A ground-state bootstrap for a spin-½ chain with XX and XZ terms

Each site n ∈ ℤ has a spin ½, with Pauli matrices Xₙ, Yₙ, Zₙ, and

H = Σₙ [−XₙXₙ₊₁ + 1.5 XₙZₙ₊₁].

Without a trial state, bound ⟨XₙXₙ₊₁⟩ and the energy per site, e, in every translation-invariant ground state.

Bounds are rounded outwards (lower ones down, upper ones up). Widths and percentages come from the printed bounds.

A ground state is stationary and no local operator A can lower its energy, so ⟨[H, A]⟩ = 0 and ⟨A†[H, A]⟩ ≥ 0. Here

[H, Xₙ] = 2i(1.5Xₙ₋₁Yₙ),
[H, Yₙ] = 2i(−1.5Xₙ₋₁Xₙ − Xₙ₋₁Zₙ − ZₙXₙ₊₁ + 1.5ZₙZₙ₊₁),
[H, Zₙ] = 2i(Xₙ₋₁Yₙ + YₙXₙ₊₁ − 1.5YₙZₙ₊₁).

A semidefinite program over locally translation-invariant density matrices on three spins gives only ⟨XₙXₙ₊₁⟩ ≥ −1. Each line adds one equation, or the real part of one inequality, rescaled and with its strings translated to the origin. It was picked for its gain and brevity, from up to 12 violated ones tried at that step. Its value at the previous optimum and the program's new bound follow. Any last steps that gained almost nothing are left out.
- A = Y₁ + 2iZ₁X₂: ⟨10X₁X₂ − 3X₁Z₂ − 4X₁X₃⟩ ≥ 4 (was −14.00), and now ⟨XₙXₙ₊₁⟩ ≥ −0.077.
- A = 3Z₁X₂ + Z₁Z₂: ⟨31X₁X₂ − 6Z₁X₂ + 9Z₁Z₂⟩ ≥ 0 (was −6.37), and now ⟨XₙXₙ₊₁⟩ ≥ −0.024.
- A = X₁ − Z₁ + iY₁X₂: ⟨5X₁X₂ − 7X₁Z₂ + 2Z₁X₂ − 3Z₁Z₂ + 2X₁X₃⟩ ≥ 4 (was −0.35), and now ⟨XₙXₙ₊₁⟩ ≥ 0.025.
- A = Y₁: ⟨3X₁X₂ + 2X₁Z₂ + 2Z₁X₂ − 3Z₁Z₂⟩ = 0 (was −0.96), and now ⟨XₙXₙ₊₁⟩ ≥ 0.077.

Starting afresh from ⟨XₙXₙ₊₁⟩ ≤ 1:
- A = Y₁: ⟨3X₁X₂ + 2X₁Z₂ + 2Z₁X₂ − 3Z₁Z₂⟩ = 0 (was 3.00), and now ⟨XₙXₙ₊₁⟩ ≤ 0.809.
- A = 2X₂ − iX₁Y₂: ⟨4X₁X₂ − 21X₁Z₂⟩ ≥ 12 (was 9.23), and now ⟨XₙXₙ₊₁⟩ ≤ 0.773.

Starting afresh from e ≤ 1.458:
- A = X₂ + Z₂ − iX₁Y₂: ⟨11X₁X₂ − 17X₁Z₂ − 2Z₁X₂ + 3Z₁Z₂ − 4X₁X₃ + 6X₁Z₃⟩ ≥ 10 (was −22.38), and now e ≤ −0.420.
- A = Y₁Y₂ − 2Z₁X₂ − Z₁Z₂: ⟨9X₁X₂ − 4X₁Z₂ − 2Z₁X₂ + 3Z₁Z₂ + 4X₁X₃ − 7X₁Z₃⟩ ≥ 0 (was −7.74), and now e ≤ −0.625.
- A = X₁ − 2X₂ + iX₁Y₂: ⟨7X₁X₂ − 22X₁Z₂ + 2Z₁X₂ − 3Z₁Z₂⟩ ≥ 12 (was 8.00), and now e ≤ −0.742.

The state may be averaged over complex conjugation and over the Pauli strings that commute with H, which settles many equations. With the remaining ones that fit the window (for single strings A within it), and the inequalities of all A on k adjacent spins, the bounds are as follows. Widths are those of e, relative to the estimate |e| ≈ 1.43027 from the trial state below.

spins | k | equations | ⟨XₙXₙ₊₁⟩ | e | width / |e| | time
3 | 2 | 1 | 0.117 to 0.752 | −1.458 to −1.008 | 31% | 0.1 s
4 | 3 | 14 | 0.342 to 0.737 | −1.458 to −1.237 | 15% | 0.3 s
5 | 3 | 40 | 0.418 to 0.731 | −1.4343 to −1.261 | 12% | 0.6 s
6 | 3 | 200 | 0.468 to 0.731 | −1.4343 to −1.287 | 10% | 11 s

A matrix-product state of bond dimension 16 has ⟨XₙXₙ₊₁⟩ = 0.7289 and proves e ≤ −1.43027. On six spins:

conditions | ⟨XₙXₙ₊₁⟩
equations only | −0.740 to 0.740
equations, k = 1 | −0.315 to 0.740
equations, k = 2 | 0.197 to 0.740
equations, k = 3 | 0.468 to 0.731
e ≤ −1.43027 only | 0.665 to 0.767
equations, k = 3, e ≤ −1.43027 | 0.710 to 0.731

The interval from commutators, of width 0.263, is 2.6 times wider than the one from the trial energy, of width 0.102. On six spins positivity alone gives e ≥ −1.4343, and commutators add nothing to these digits. Without a trial state, the best bounds are 0.468 ≤ ⟨XₙXₙ₊₁⟩ ≤ 0.731 and −1.4343 ≤ e ≤ −1.287. They come from the first table's row for six spins. The programs' certificates are not printed.